Closed-form bounds for a C₂₁H₁₅ radical with four hexagons in the Hubbard model

The molecule is C₂₁H₁₅, with the SMILES [CH2]c1ccc2c3ccccc3c3ccccc3c2c1C=C. Its 21 carbons, numbered in that order, have one π orbital each, and the 24 bonds are 1–2–…–21, 2–19, 5–18, 6–11 and 12–17. The Hamiltonian is H = −t Σ hᵢⱼ + U Σ nᵢ↑nᵢ↓, where hᵢⱼ = Σσ (c†ᵢσ cⱼσ + h.c.) hops along a bond. Here t = 1 and U = 4, so energies are in units of t.

We bracket E₀, the lowest energy of this finite lattice model with 21 π electrons, from the bond graph and its spectrum. Working figures are rounded, while bounds come from interval arithmetic.

Bounds are rounded outwards (lower ones down, upper ones up), and working figures to the nearest. Gaps and percentages come from the printed bounds, and a percentage after “at least” is rounded down.

The graph is bipartite, with the 11 atoms 1, 3, 5, 7, 9, 11, 13, 15, 17, 19 and 21 on one sublattice and 10 on the other, so by Lieb's theorem the ground state has spin 1/2. Its adjacency matrix A has one zero eigenvalue, and the others are ±x, where y = x² solves y¹⁰ − 24y⁹ + 241y⁸ − … + 178 = 0. So x = 2.5639, 2.1305, 1.9709, 1.5367, 1.4142, 1.3079, 1.1219, 0.8632, 0.7575 and 0.5943. Dropping the repulsion gives E₀ ≥ −2Σx ≥ −28.523.

At half filling the repulsion equals 2Σ(nᵢ − 1)². Give each atom all of its repulsion and half of each hop. Its d neighbours act as one orbital with hopping √d/2, so that star's lowest energy is 1 − √(1 + d). With two of degree 1, 11 of degree 2 and eight of degree 3, E₀ ≥ −2×0.4143 − 11×0.7321 − 8×1.0000 = −16.8817.

Langer and Mattis's bound splits H − 21 by spin, into two copies of Tσ + Σsᵢ(nᵢσ − ½), where Tσ is one spin's hopping and sᵢ = 2nᵢ,−σ − 1 = ±1 is conserved. With s the diagonal matrix of those signs, each is at least −½tr√(A² + 1 − (As + sA)). Changing sign on one sublattice reverses only the last term, so by concavity it can be dropped:
E₀ ≥ 21 − tr√(A² + 1) ≈ 21 − 2(2.7520 + 2.3535 + 2.2101 + 1.8334 + 1.7320 + 1.6464 + 1.5029 + 1.3210 + 1.2545 + 1.1633) − 1 = −15.5382, and the certified bound is E₀ ≥ −15.539.

Counting closed walks avoids the eigenvalues. From tr A² = 48, Jensen's inequality gives E₀ ≥ 21 − 21√(16/7 + 1) ≥ −17.066. The graph has 24 bonds, 35 two-bond paths, 53 three-bond paths, eight three-armed stars and four 6-cycles, so tr A⁴ = 2×24 + 4×35 = 188 and tr A⁶ = 2×24 + 12×35 + 6×53 + 12×8 + 12×4 = 930. The Gauss rule with these moments of y = x² has nodes at the roots of 822y² − 5253y + 4648, 1.061 and 5.330, with weights 14.975 and 6.025. It can only overestimate √(y + 1), whose fourth derivative is negative, so E₀ ≥ −15.657, which recovers 92% of the 1.527 that Jensen lost.

For upper bounds, let the two spins fill the negative levels of −A with opposite staggered potentials ±Δ. At Δ = 1.5, with ω = √(x² + Δ²), each eigenvalue ±x contributes −x²/ω to the hopping energy and Δ/ω to the total staggered moment.

x | eigenvalues | ω | x²/ω | Δ/ω
2.5639 | 2 | 2.9705 | 2.2130 | 0.5050
2.1305 | 2 | 2.6056 | 1.7420 | 0.5757
1.9709 | 2 | 2.4768 | 1.5683 | 0.6056
1.5367 | 2 | 2.1474 | 1.0997 | 0.6985
1.4142 | 2 | 2.0615 | 0.9701 | 0.7276
1.3079 | 2 | 1.9901 | 0.8596 | 0.7537
1.1219 | 2 | 1.8731 | 0.6720 | 0.8008
0.8632 | 2 | 1.7306 | 0.4306 | 0.8668
0.7575 | 2 | 1.6804 | 0.3415 | 0.8926
0.5943 | 2 | 1.6134 | 0.2189 | 0.9297
0.0000 | 1 | 1.5000 | 0.0000 | 1.0000

The hopping energy is −20.2314, and the moment per atom is m = 0.74819. Each atom's double occupancy is (1 − mᵢ²)/4, and uneven moments only lower the total, so this spin-density wave's repulsion is at most 21(1 − m²) ≈ 9.2444, and E₀ ≤ −10.986. A self-consistent unrestricted determinant reaches −11.046, with |n↑ − n↓| = 0.88 (1), 0.87 (21), 0.77 (3, 4, 20), 0.76 (7, 8, 9, 10, 13, 14, 15, 16), 0.69 (19), 0.68 (5, 6, 11, 12, 18) and 0.67 (2, 17) on the atoms in brackets.

A product of singlets puts the six-electron ground state on the hexagons {2, 3, 4, 5, 18, 19}, {6, 7, 8, 9, 10, 11} and {12, 13, 14, 15, 16, 17} (at most −3.6687 each) and the two-electron one on 20–21 (2 − √8 = −0.8284), and leaves one electron on atom 1. The other five bonds average to zero, so E₀ ≤ −11.834.

With the product of singlets, −15.539 ≤ E₀ ≤ −11.834, a gap of 31% of that state's binding energy from separate atoms. A matrix-product state of bond dimension 200 reaches −13.418, so at least 42% of that gap is on the upper side. Redoing the closed-form constructions at other U gives:

U | E₀ ≥ | ≤ spin-density wave | ≤ product of singlets | gap to the best of these
0.5 | −26.155 | −25.903 | −23.591 | 0.97%
1 | −24.047 | −23.291 | −21.364 | 3.2%
2 | −20.521 | −18.140 | −17.464 | 13%
8 | −10.080 | −5.854 | −6.616 | 52%
16 | −5.680 | −2.981 | −3.427 | 66%